Three-photon Rabi model with a Stark term and a Kerr term: which of two sectors lies lower

A doublet (σz = ±1, σ₊ = σ₋† = |↑⟩⟨↓|) couples to an untruncated oscillator a. In units of a's quantum,
H = a†a + 0.25σz − 0.1σz a†a + 0.5a†²a² + 0.05(a³ + a†³)(σ₊ + σ₋).
E₁ is the lowest energy among the states that H connects to |0,↓⟩ (no quanta), and E₂ the same for |1,↓⟩. Enclose E₂ − E₁.

Bounds are rounded outwards (lower ones down, upper ones up), and pivots are rounded down. Gaps come from the printed numbers.

First sector. a³σ₊ annihilates |0,↓⟩, and a†³σ₊ and a†³σ₋ alternately generate |0,↓⟩, |3,↑⟩, |6,↓⟩, |9,↑⟩, |12,↓⟩, …. In this chain d(n) = ⟨n|H|n⟩ and β(n) = ⟨n−1|H|n⟩², counting sites from 0.
|6j,↓⟩: d(2j) = 6j − 0.25 + 0.1(6j) + 0.5(6j)(6j−1) = 18j² + 3.6j − 0.25, β(2j) = 0.0025(6j)(6j−1)(6j−2).
|6j+3,↑⟩: d(2j+1) = (6j+3) + 0.25 − 0.1(6j+3) + 0.5(6j+3)(6j+2) = 18j² + 20.4j + 5.95, β(2j+1) = 0.0025(6j+3)(6j+2)(6j+1).
Thus d = −0.25, 5.95, 21.35, 44.35, 78.95, 118.75, 172.55, 229.15, … and β = 0, 0.015, 0.3, 1.26, 3.3, 6.825, 12.24, 19.95, ….

Second sector. a³σ₊ annihilates |1,↓⟩, and a†³σ₊ and a†³σ₋ alternately generate |1,↓⟩, |4,↑⟩, |7,↓⟩, |10,↑⟩, |13,↓⟩, ….
|6j+1,↓⟩: d(2j) = (6j+1) − 0.25 + 0.1(6j+1) + 0.5(6j+1)(6j) = 18j² + 9.6j + 0.85, β(2j) = 0.0025(6j+1)(6j)(6j−1).
|6j+4,↑⟩: d(2j+1) = (6j+4) + 0.25 − 0.1(6j+4) + 0.5(6j+4)(6j+3) = 18j² + 26.4j + 9.85, β(2j+1) = 0.0025(6j+4)(6j+3)(6j+2).
Thus d = 0.85, 9.85, 28.45, 54.25, 92.05, 134.65, 191.65, 251.05, … and β = 0, 0.06, 0.525, 1.8, 4.29, 8.4, 14.535, 23.1, ….

In the first sector, ψ = (50, −1) has Σψ² = 2501 and Σdψ² = −625 + 5.95 = −619.05, and the links subtract 2(50√0.015) ≥ 12.2, so ⟨H⟩ ≤ (−619.05 − 12.2)/2501 ≤ −0.252. For any weight q > 0, a link can lower the energy by at most qψ(n)² + (β/q)ψ(n−1)², by a completed square. So H ≥ diag R, with R(n) = d(n) − q(n) − β(n+1)/q(n+1) and q(0) = 0. In the second sector, q(2j) = 0.5(6j+1)(6j) and q(2j+1) = 0.5(6j+4)(6j+3) give
R(2j) = 18j² + 9.6j + 0.85 − 0.5(6j+1)(6j) − 0.005(6j+2) = 6.57j + 0.84,
R(2j+1) = 18j² + 26.4j + 9.85 − 0.5(6j+4)(6j+3) − 0.005(6j+5) = 5.37j + 3.825.
Beyond site 3, R(n) ≥ R(4) = 13.98 ≥ x = 0.842, so there the pivots of H − x, eliminated inwards by p(n) = d(n) − x − β(n+1)/p(n+1), are at least q(n). From q(4) = 78, rounding down:
p(3): 53.408 − 4.29/78 → 53.353
p(2): 27.608 − 1.8/53.353 → 27.574
p(1): 9.008 − 0.525/27.574 → 8.988
p(0): 0.008 − 0.06/8.988 → 0.001
All are positive, so E₂ ≥ 0.842 > −0.252 ≥ E₁.

Conversely, for E₂, ψ = (50, −1) has Σψ² = 2501 and Σdψ² = 2125 + 9.85 = 2134.85, and the links subtract 2(50√0.06) ≥ 24.4, so ⟨H⟩ ≤ (2134.85 − 24.4)/2501 ≤ 0.844. For E₁, q(2j) = 0.5(6j)(6j−1) and q(2j+1) = 0.5(6j+3)(6j+2) give
R(2j) = 18j² + 3.6j − 0.25 − 0.5(6j)(6j−1) − 0.005(6j+1) = 6.57j − 0.255,
R(2j+1) = 18j² + 20.4j + 5.95 − 0.5(6j+3)(6j+2) − 0.005(6j+4) = 5.37j + 2.93.
Beyond site 3, R(n) ≥ R(4) = 12.885 ≥ x = −0.254, and from q(4) = 66:
p(3): 44.604 − 3.3/66 → 44.554
p(2): 21.604 − 1.26/44.554 → 21.575
p(1): 6.204 − 0.3/21.575 → 6.19
p(0): 0.004 − 0.015/6.19 → 0.001
Hence 1.094 ≤ E₂ − E₁ ≤ 0.844 + 0.254 = 1.098.

With more digits, and the two gaps' sum relative to the splitting of about 1.10:
last site kept | E₁ | E₂ | both gaps/splitting | decided | time
1 | [−0.2524263, −0.2524184] | [0.843319, 0.843339] | 2.5e-5 | yes | 10 ms
2 | [−0.2524238453, −0.2524238363] | [0.843324158, 0.843324180] | 2.8e-8 | yes | 10 ms
3 | [−0.2524238436, −0.2524238435] | [0.8433241617, 0.8433241619] | 2.7e-10 | yes | 10 ms
So 1.0957480052 ≤ E₂ − E₁ ≤ 1.0957480055 from the last row, against 1.1 without the coupling. The last row's upper states have ⟨a†a⟩ ≈ 0.00118 and ⟨σz⟩ ≈ −0.999, against ⟨a†a⟩ ≈ 1.00 and ⟨σz⟩ ≈ −0.999 (uncertified).

With the couplings scaled by λ:
λ | E₂ − E₁
0.25 | [1.099, 1.100]
0.5 | [1.098, 1.099]
0.75 | [1.097, 1.098]
1 | [1.095, 1.096]
1.25 | [1.093, 1.094]
1.5 | [1.090, 1.091]
2 | [1.082, 1.083]